Thermal magnetization of the spin-½ transverse-field Ising ferromagnet on the chain at T = 3

The infinite chain has a site at each integer. Bonds join sites that differ by 1. Each site has Pauli matrices X, Y, Z, and H is the sum of −XᵢXⱼ over bonds and −2 Zᵢ over sites. Bound ⟨Z₁⟩, where spin 1 is on the site at 0, in any equilibrium state at temperature T = 3 that has all of H's symmetries.

Bounds are rounded outwards (lower ones down, upper ones up), unless marked "about". Gaps come from the printed numbers.

In equilibrium no local operator a can lower the free energy, which gives the energy–entropy balance ⟨a†[H,a]⟩/T ≥ ⟨a†a⟩ ln(⟨a†a⟩/⟨aa†⟩). The right side is convex, and so at least its tangent (1 + t)⟨a†a⟩ − c⟨aa†⟩ whenever c ≥ eᵗ.

Let spins 2, 3 and 4 be those at positions 1, −1 and 2. Then [H, X₁] = −4iY₁ and [H, Z₁] = 2iY₁X₂ + 2iY₁X₃, and so on. Symmetry, with complex conjugation, reduces the averages needed below to m₁ = ⟨Z₁⟩, m₂ = ⟨X₁X₂⟩, m₃ = ⟨Y₁Y₂⟩, m₄ = ⟨Z₁Z₂⟩, m₅ = ⟨Z₁X₂X₃⟩ and m₆ = ⟨X₂X₃⟩. Each inequality is scaled to whole numbers.

For a lower bound:
a = X₂ + iY₂ + X₁ + iY₁ has ⟨a†a⟩ = 4 − 4m₁ + 2m₂ + 2m₃, ⟨aa†⟩ = 4 + 4m₁ + 2m₂ + 2m₃ and ⟨a†[H,a]⟩ = −16 + 20m₁ − 8m₃ − 4m₄ + 4m₅, and with t = −1/2, c = 5/8 gives −58 + 134m₁ + 3m₂ − 29m₃ − 16m₄ + 16m₅ ≥ 0.
a = Z₂ + iX₁Y₂ − iY₁X₂ − Z₁ has ⟨a†a⟩ = 4 + 4m₂ + 4m₃ − 4m₄, ⟨aa†⟩ = 4 − 4m₂ − 4m₃ − 4m₄ and ⟨a†[H,a]⟩ = 8 + 16m₂ + 8m₃ − 8m₄ + 8m₆, and with t = 1, c = 11/4 gives 17 − 41m₂ − 49m₃ − 17m₄ + 8m₆ ≥ 0.
a = X₂ + iY₂ − X₁ − iY₁ has ⟨a†a⟩ = 4 − 4m₁ − 2m₂ − 2m₃, ⟨aa†⟩ = 4 + 4m₁ − 2m₂ − 2m₃ and ⟨a†[H,a]⟩ = −16 + 12m₁ + 16m₂ + 8m₃ + 4m₄ − 4m₅, and with t = −1, c = 3/8 gives −46 + 66m₁ + 55m₂ + 23m₃ + 16m₄ − 16m₅ ≥ 0.
Stationarity, ⟨[H, X₁Y₂]⟩ = 0, gives m₁ − 2m₂ + 2m₃ + m₅ = 0.
Added with weights 4, 10, 13, 154, these make −660 + 1548m₁ + 9m₂ + m₃ − 26m₄ + 10m₅ + 80m₆ ≥ 0. As no m exceeds 1 in size, m₁ ≥ 89/258, about 0.345.

For an upper bound:
a = X₂ − iY₂ + X₁ − iY₁ has ⟨a†a⟩ = 4 + 4m₁ + 2m₂ + 2m₃, ⟨aa†⟩ = 4 − 4m₁ + 2m₂ + 2m₃ and ⟨a†[H,a]⟩ = 16 + 12m₁ + 16m₂ + 8m₃ − 4m₄ − 4m₅, and with t = 3/2, c = 9/2 gives 10 − 18m₁ + 7m₂ + 5m₃ − m₄ − m₅ ≥ 0.
a = X₂ − iY₂ − X₁ + iY₁ has ⟨a†a⟩ = 4 + 4m₁ − 2m₂ − 2m₃, ⟨aa†⟩ = 4 − 4m₁ − 2m₂ − 2m₃ and ⟨a†[H,a]⟩ = 16 + 20m₁ − 8m₃ + 4m₄ + 4m₅, and with t = 2, c = 15/2 gives 70 − 106m₁ − 27m₂ − 35m₃ + 4m₄ + 4m₅ ≥ 0.
Stationarity, ⟨[H, X₁Y₂]⟩ = 0, gives m₁ − 2m₂ + 2m₃ + m₅ = 0.
Added with weights 5, 1, 4, these make 120 − 192m₁ − 2m₃ − m₄ + 3m₅ ≥ 0. As no m exceeds 1 in size, m₁ ≤ 21/32, about 0.656.

Imposing this for every a on k connected sites, at 12 equally spaced t up to ±2.2, with stationarity and positive density matrices on k + 1 sites, is a semidefinite program. Gaps are relative to a 14-site cluster's uncertified 0.55.
k | shapes of k sites | unknown averages | m₁ ≥ | m₁ ≤ | gap | time
1 | 1 | 4 | 0.320 | 0.672 | 64% | 0.3 s
2 | 1 | 12 | 0.474 | 0.598 | 23% | 0.1 s
3 | 1 | 37 | 0.517 | 0.579 | 11% | 0.8 s
4 | 1 | 123 | 0.533 | 0.570 | 6.7% | 29 s

At k = 3, the range is [−0.948, 0.948] without the balance inequalities, [0.517, 0.948] with only the negative t, [0.349, 0.579] with only the positive t, and [0.505, 0.589] with four t up to ±1.8. Leaving out stationarity gives [0.496, 0.588]. At other temperatures, with the t spaced to suit, it is [0.161, 0.167] at T = 12, [0.305, 0.326] at T = 6, [0.714, 0.837] at T = 3/2 and [0.818, 0.934] at T = 3/4.